The 6gγ level of LiH³⁺ at R = 20 bohr

An electron in ℝ³ has H = −½Δ − 3/r_A − 1/r_B in atomic units, with A and B fixed 20 apart. In ξ = (r_A+r_B)/20 and η = (r_B−r_A)/20, 6gγ has axial angular momentum m = 4, one node in ξ and no node in η. We enclose the 6gγ eigenvalue E.

Bounds are rounded outwards (lower ones down, upper ones up). Gaps and percentages come from the printed numbers, unless stated otherwise.

At R = 0 the level is the 6g state of charge 4, at −2/9. At large R, 6gγ becomes A's n = 6 parabolic state with n₁ = 1, n₂ = 0, at −1/8.

With E = −(1/200)p², 2r_Ar_B(H−E) splits into
X = −∂(ξ²−1)∂ + 16/(ξ²−1) + p²(ξ²−1) − 80ξ on ξ > 1 and Y = −∂(1−η²)∂ + 16/(1−η²) + p²(1−η²) − 40η on |η| < 1.
Let α be X's second eigenvalue, and β Y's lowest. Both grow with p, and they cancel at the p of 6gγ. So any p and λ with α ≥ λ ≥ −β prove E ≥ −(1/200)p², and the reverse inequalities prove the reverse.

For a lower bound take p = 5.75 and λ = −30.8, and put ν = 80/2p = 160/23 and x = 11.5(ξ−1). Expand in Laguerre functions, f = x² e^(−x/2) Σ cₖLₖ⁽⁴⁾(x), whose squared norms go as the binomials C(k+4,4). X is the diagonal 23(k+5/2) − ν(ν−1) − 80, plus D†D with D = x d/dx + x/2 − 137/23, minus 92/(x+23). D†D is a sum of squares that link neighbouring k. The last term is −4 plus more squares, since f²x/(x+23) is the minimum of (f−d)² + xd²/23 over a second series d with coefficients dₖ. Dropping the squares that reach k ≥ 4 can only lower X + 30.8. It leaves a diagonal tail ≥ 54.8 and this form, exact in the proof and rounded here:
−37.14c₀² − 70.68c₁² + 132.9c₂² + 1115c₃² + (3.957c₀ + 5c₁)² + 5(2.957c₁ + 6c₂)² + 15(1.957c₂ + 7c₃)² + 4(c₀ − d₀)² + 20(c₁ − d₁)² + 60(c₂ − d₂)² + 140(c₃ − d₃)² + 0.8696(d₀ − d₁)² + 5.217(d₁ − d₂)² + 18.26(d₂ − d₃)².
Gaussian elimination, here and below on the exact form, gives the pivots 4.87 (d₀), −20.8 (c₀), 26.0 (d₁), 20.4 (c₁), 81.6 (d₂), 23.0 (c₂), 150 (d₃), 133 (c₃). Each negative one counts an eigenvalue under λ, and with one negative pivot, α ≥ −30.8.

On series Σ (2l+1)uₗPₗ⁽⁴⁾(η) of associated Legendre functions, Y − 30.8 has the form Σ C(l+4,8)[(2l+1)(l²+l−70.8)uₗ² + 40(l+5)(uₗ−uₗ₊₁)² + 33.0625(l+5)(l+6)(uₗ−uₗ₊₂)²/(2l+3)]. Dropping the squares that reach l ≥ 12 leaves a tail ≥ 85.2 and this symmetric 8×8 band matrix:
l | diagonal | to l+1 | to l+2 | pivot
4 | 173.3 | −360 | −270.5 | 173
5 | 2439 | −3600 | −2518 | 1691
6 | 19915 | −19800 | −13093 | 9249
7 | 114948 | −79200 | −50061 | 38123
8 | 516559 | −257400 | −156768 | 145046
9 | 1.923×10⁶ | −720720 | −425514 | 700058
10 | 5.151×10⁶ | −1801800 | – | 3.05×10⁶
11 | 1.129×10⁷ | – | – | 8.96×10⁶
With no negative pivot, β ≥ 30.8 and E ≥ −(1/200)(5.75)² ≥ −0.1654.

For an upper bound keep every square, but set the coefficients with k ≥ 4 or l ≥ 12 to zero, which can only raise α and β. At p = 5.73, λ = −31 and ν = 4000/573, X + 31 gives
−37.45c₀² − 72.65c₁² + 125.8c₂² + 1096c₃² + (3.981c₀ + 5c₁)² + 5(2.981c₁ + 6c₂)² + 15(1.981c₂ + 7c₃)² + 35(0.9808c₃)² + 4(c₀ − d₀)² + 20(c₁ − d₁)² + 60(c₂ − d₂)² + 140(c₃ − d₃)² + 0.8726(d₀ − d₁)² + 5.236(d₁ − d₂)² + 18.32(d₂ − d₃)² + 48.87d₃²,
with pivots 4.87 (d₀), −20.9 (c₀), 26.0 (d₁), 19.3 (c₁), 81.6 (d₂), −10.5 (c₂), 211 (d₃), 5629 (c₃), so α < −31. Y − 31 gives Σ C(l+4,8)[(2l+1)(l²+l−71)uₗ² + 40(l+5)(uₗ−uₗ₊₁)² + 32.8329(l+5)(l+6)(uₗ−uₗ₊₂)²/(2l+3)], which is about −1.2×10⁶ at (u₄, u₅, u₆, u₇, u₈, u₉, u₁₀, u₁₁) = (500, 196, 67, 20, 6, 1, 0, 0). So β < 31 and E < −0.1641.

Keeping N Laguerre and L Legendre terms, and tuning p, gives these bounds on E. The spreads are the distances between the two bounds on α, and on β, at the true p.
N | L | α spread | β spread | lower | upper | gap/(−E) | time
0 | 0 | – | – | −0.373 | none | – | 8 ms
3 | 2 | 0.6 | 51 | −0.304 | −0.148 | 95% | 10 ms
3 | 4 | 0.6 | 21 | −0.222 | −0.162 | 36% | 9 ms
3 | 6 | 0.6 | 2 | −0.1690 | −0.1646 | 2.7% | 10 ms
4 | 8 | 0.003 | 0.02 | −0.165097 | −0.165053 | 0.027% | 10 ms
5 | 10 | 2×10⁻⁸ | 0.0001 | −0.16505776 | −0.16505749 | 0.00016% | 10 ms
5 | 12 | 2×10⁻⁸ | 5×10⁻⁷ | −0.16505750839 | −0.16505750740 | 6.0×10⁻⁷% | 10 ms
The first row, with no squares, solves 14p + 40/p − 1600/p² = 104. With long cuts but one whole group of squares omitted, the bound is −0.229 without p²(1−η²) (39% too low), −0.207 without 40(1−η) (25% too low), −0.188 without D†D (14% too low) and −0.1669 without the differences of the dₖ (1.1% too low).

Uncertified, the eigenfunctions of X and Y for 6gγ have ⟨ξ⟩ = 1.688, ⟨ξ²⟩ = 3.042, ⟨η⟩ = 0.600 and ⟨η²⟩ = 0.391. So ⟨1/r_A⟩ = (1/10)(1.688 + 0.600)/(3.042 − 0.391) = 0.0863, ⟨1/r_B⟩ = (1/10)(1.688 − 0.600)/(3.042 − 0.391) = 0.0410. Their unrounded values give ⟨−½Δ⟩ = 0.135 and, by the virial theorem, dE/dR = 0.0015.

Changing the number of η nodes from 0, cuts that reach a gap of 0.01% before rounding give:
level | ξ, η nodes | p | N | L | E
6gγ | 1, 0 | 5.7 | 4 | 9 | [−0.16507, −0.16505]
7hγ | 1, 1 | 5.2 | 5 | 10 | [−0.13338, −0.13337]
8iγ | 1, 2 | 4.7 | 5 | 10 | [−0.11256, −0.11254]
9kγ | 1, 3 | 4.4 | 6 | 10 | [−0.095736, −0.095726]
10lγ | 1, 4 | 4.0 | 7 | 11 | [−0.080589, −0.080586]